Blume–Capel model on the triangular lattice, with J₁, J₂, J₃, J₄ and D

The infinite triangular lattice consists of the integer points (x, y), with metric R² = x² + xy + y². Each site has a spin S = 0 or ±1, and H = Σ J SᵢSⱼ + Σ D Sᵢ², counting each pair once, with couplings labelled by symmetry class.

class | R² | example | pairs per site
1 | 1 | (0,0) to (1,0) | 3
2 | 3 | (0,0) to (1,1) | 3
3 | 4 | (0,0) to (2,0) | 3
4 | 7 | (0,0) to (2,1) | 6

Bound the ground-state energy per site, E₀, for (J₁, J₂, J₃, J₄, D) = (4, −1, 1, 1, 1), (−3, 3, 3, 1, 8) and (6, 2, 2, −1, 1).

With spatial averages Q = ⟨S²⟩ and C = ⟨SᵢSⱼ⟩, the energy per site is E = 3J₁C₁ + 3J₂C₂ + 3J₃C₃ + 6J₄C₄ + DQ. An inequality that holds in every state of a small cluster can be averaged over all the cluster's symmetry images. That makes it a linear constraint on these moments in any configuration, periodic or not. Below, a, b, c, … are the values on a cluster's sites, in order, and brackets give the classes of their pairs. Each step adds a constraint that the last optimum violates, and minimizes E again. The steps were picked from a wider search, with the final certificate known.

For (4, −1, 1, 1, 1), E = Q + 12C₁ − 3C₂ + 3C₃ + 6C₄. Term by term, E ≥ −24 at the moments (Q, C₁, C₂, C₃, C₄) = (0, −1, 1, −1, −1).
On the pair a (0,0), b (1,1) [in class 2], the integer N = a−b has ⟨N⟩ = 0 and ⟨N²⟩ = 2Q − 2C₂, so N(N−1) ≥ 0 gives L₁ = Q − C₂ ≥ 0. It was −1 at the last optimum; now linear programming gives E ≥ −23 at (1, −1, 1, −1, −1).
On the equilateral triangle a (0,0), b (1,0), c (0,1) [all pairs in class 1], ab + ac + bc ≥ −1 in all 3³ states, so L₂ = 1 + 3C₁ ≥ 0. It was −2; now E ≥ −15 at (1, −1/3, 1, −1, −1).
On (3,0), (0,1), (1,3) [all pairs in class 4], ab + ac + bc ≥ −1 in all 3³ states, so L₃ = 1 + 3C₄ ≥ 0. It was −2; now E ≥ −11 at (1, −1/3, 1, −1, −1/3).
On (0,0), (2,0), (0,2) [all pairs in class 3], ab + ac + bc ≥ −1 in all 3³ states, so L₄ = 1 + 3C₃ ≥ 0. It was −2; now E ≥ −9 at (1, −1/3, 1, −1/3, −1/3).
The certificate is E + 9 = L₁ + 4L₂ + 2L₃ + L₄ + 2(1 − C₂), in which no term is negative. From above, a search of periodic cells suggests S = +1 where x − y ≡ 0 mod 3; otherwise S = −1 (3-site √3×√3 cell). Per cell SᵢSⱼ sums to −3 over 9, 9 over 9, −3 over 9 and −6 over 18 pairs, which matches the optimum, so E₀ = −9.
Relative to the ordering energy (a uniformly random configuration’s energy minus this one’s), 2/3 + 9 = 29/3, the gap went 155%, 145%, 62%, 21%, 0, and dropping one constraint reopens it to 10% (L₁), 83% (L₂), 41% (L₃) or 21% (L₄). For general couplings the multipliers are D on L₁, J₁ on L₂, 2J₄ on L₃, J₃ on L₄ and −3J₂ − D on (1 − C₂). Varying J₂ alone, the proof holds for J₂ ≤ −1/3. Above −1/3 the structure is beaten by S = −1 where x − y ≡ 0 mod 3; S = +1 for 1; otherwise S = 0 (3-site √3×√3 cell), with moments (2/3, −1/3, 2/3, −1/3, −1/3).

For (−3, 3, 3, 1, 8), E = 8Q − 9C₁ + 9C₂ + 9C₃ + 6C₄. With L₁ to L₄, E ≥ −23 at (0, 1, −1, −1/3, −1/3).
On (0,0), (1,0) [in class 1], (a−b)(a−b−1) ≥ 0 gives L₅ = Q − C₁ ≥ 0. It was −1; now E ≥ −15 at (1, 1, −1, −1/3, −1/3).
On (0,0), (1,0), (2,0) [ab, bc in class 1; ac in 3], (2b−a−c)(2b−a−c−1) ≥ 0 gives L₆ = 3Q − 4C₁ + C₃ ≥ 0. It was −4/3; now E ≥ −53/4 at (0, −1/12, −1, −1/3, −1/3).
On the sites of L₁, a² + b² + 2ab ≥ 0 in all 3² states, so L₇ = Q + C₂ ≥ 0. It was −1; now E ≥ −12 at (1, 2/3, −1, −1/3, −1/3).
On the sites of L₆, −ab + ac − bc ≥ −1 in all 3³ states, so L₈ = 1 − 2C₁ + C₃ ≥ 0. It was −2/3; now E ≥ −9 at (1, 1/3, −1, −1/3, −1/3).
On the rectangle a (0,0), b (2,0), c (−1,2), d (1,2), add these lines, whose means follow the arrows:
  a² + b² + c² + d² → 4Q
  2(ac + bd) → 4C₂
  2(ab + cd) → 4C₃
  2(ad + bc) → 4C₄
Over 3⁴ states the least sum is 0, so L₉ = Q + C₂ + C₃ + C₄ ≥ 0. It was −2/3; now E ≥ −6 at (1, 2/3, −1, 1/3, −1/3).
On the centred triangle a (1,−1), b (−1,0), c (0,0), d (0,1) [ac, bc, cd in 1; ab, ad, bd in 2], 2c² + ab − 2ac + ad − 2bc + bd − 2cd ≥ −1 in all 3⁴ states, so L₁₀ = 1 + 2Q − 6C₁ + 3C₂ ≥ 0. It was −4; now E ≥ −3 at (5/9, 1/3, −1/27, −1/3, −5/27).
The certificate is E + 3 = (1/2)L₄ + (3/2)L₈ + 6L₉ + L₁₀. Take S = −1 where y ≡ 0, 1 mod 4; otherwise S = +1 (4-site cell). Per cell SᵢSⱼ sums to 4 over 12, −4 over 12, −4 over 12 and −8 over 24 pairs, and the moments are (1, 1/3, −1/3, −1/3, −1/3), so E₀ = −3.
Relative to the ordering energy, 16/3 + 3 = 25/3, the gap went 240%, 144%, 123%, 108%, 72%, 36%, 0, and dropping one constraint reopens it to 12% (L₄), 2.2% (L₈), 40% (L₉) or 36% (L₁₀). The simpler choice of S = 0 everywhere has moments (0, 0, 0, 0, 0), so the certificate's nonzero terms are L₄ = 1, L₈ = 1 and L₁₀ = 1, and it lies (1/2)·1 + (3/2)·1 + 1 = 3 above the lower bound.

For (6, 2, 2, −1, 1), E = Q + 18C₁ + 6C₂ + 6C₃ − 6C₄. With L₁ to L₁₀, E ≥ −19 at (1, −1/3, −1, −1/3, 1).
On (0,0), (2,1), (1,2) [bc in 1; ab, ac in 4], (b+c−2a)(b+c−2a−1) ≥ 0 gives L₁₁ = 3Q + C₁ − 4C₄ ≥ 0. It was −4/3; now E ≥ −17 at (1, −1/3, −1, −1/3, 2/3).
On the sites of L₁₁, −ab − ac + bc ≥ −1 in all 3³ states, so L₁₂ = 1 + C₁ − 2C₄ ≥ 0. It was −2/3; now E ≥ −15 at (1, −1/3, −1, −1/3, 1/3).
On a (0,0), b (1,0), c (2,0), d (0,1), e (1,1), f (0,2), add:
  a² + b² + c² + d² + e² + f² → 6Q
  3(ab + ad + bc + ce + df + ef) + 2(bd + be + de) → 24C₁
  3(ae + bf + cd) → 9C₂
  4(ac + af + cf) → 12C₃
Over 3⁶ states the least sum is −3, so L₁₃ = 1 + 2Q + 8C₁ + 3C₂ + 4C₃ ≥ 0. It was −4; now E ≥ −9 at (1, −1/3, −1, 2/3, 1/3).
On a (0,0), b (1,0), c (2,0), d (0,1), e (1,1), f (2,1), g (0,2), add:
  ab + ad + bc + bd + be + ce + cf + de + dg + ef + eg → 11C₁
  ae + bf + bg + cd + fg → 5C₂
  ac + ag + cg + df → 4C₃
  af → C₄
Over 3⁷ states the least sum is −3, so L₁₄ = 3 + 11C₁ + 5C₂ + 4C₃ + C₄ ≥ 0. It was −8/3; now E ≥ −7 at (1, −1/3, 1/3, −1/3, 1/3).
The certificate is E + 7 = (1/8)L₂ + (27/8)L₁₂ + (3/4)L₁₃ + (3/4)L₁₄ + (1/2)(1 − Q). Take S = −1 where x − y ≡ 0, 1 mod 4; otherwise S = +1 (4-site cell). Per cell SᵢSⱼ sums to −4 over 12, 4 over 12, −4 over 12 and 8 over 24 pairs, which matches the optimum, so E₀ = −7.
Relative to the ordering energy, 2/3 + 7 = 23/3, the gap went 157%, 130%, 104%, 26%, 0, and dropping one constraint reopens it to 1.9% (L₂), 29% (L₁₂), 5.8% (L₁₃) or 26% (L₁₄). As C₃ = −1/3 − (11/48)L₂ − (3/16)L₁₂ + (5/8)L₁₃ − (3/8)L₁₄ + (5/4)(1 − Q), any configuration within ε of E₀ has −1/3 − (11/6)ε ≤ C₃ ≤ −1/3 + (5/2)ε.

The searches whose results were kept took 0.7 s.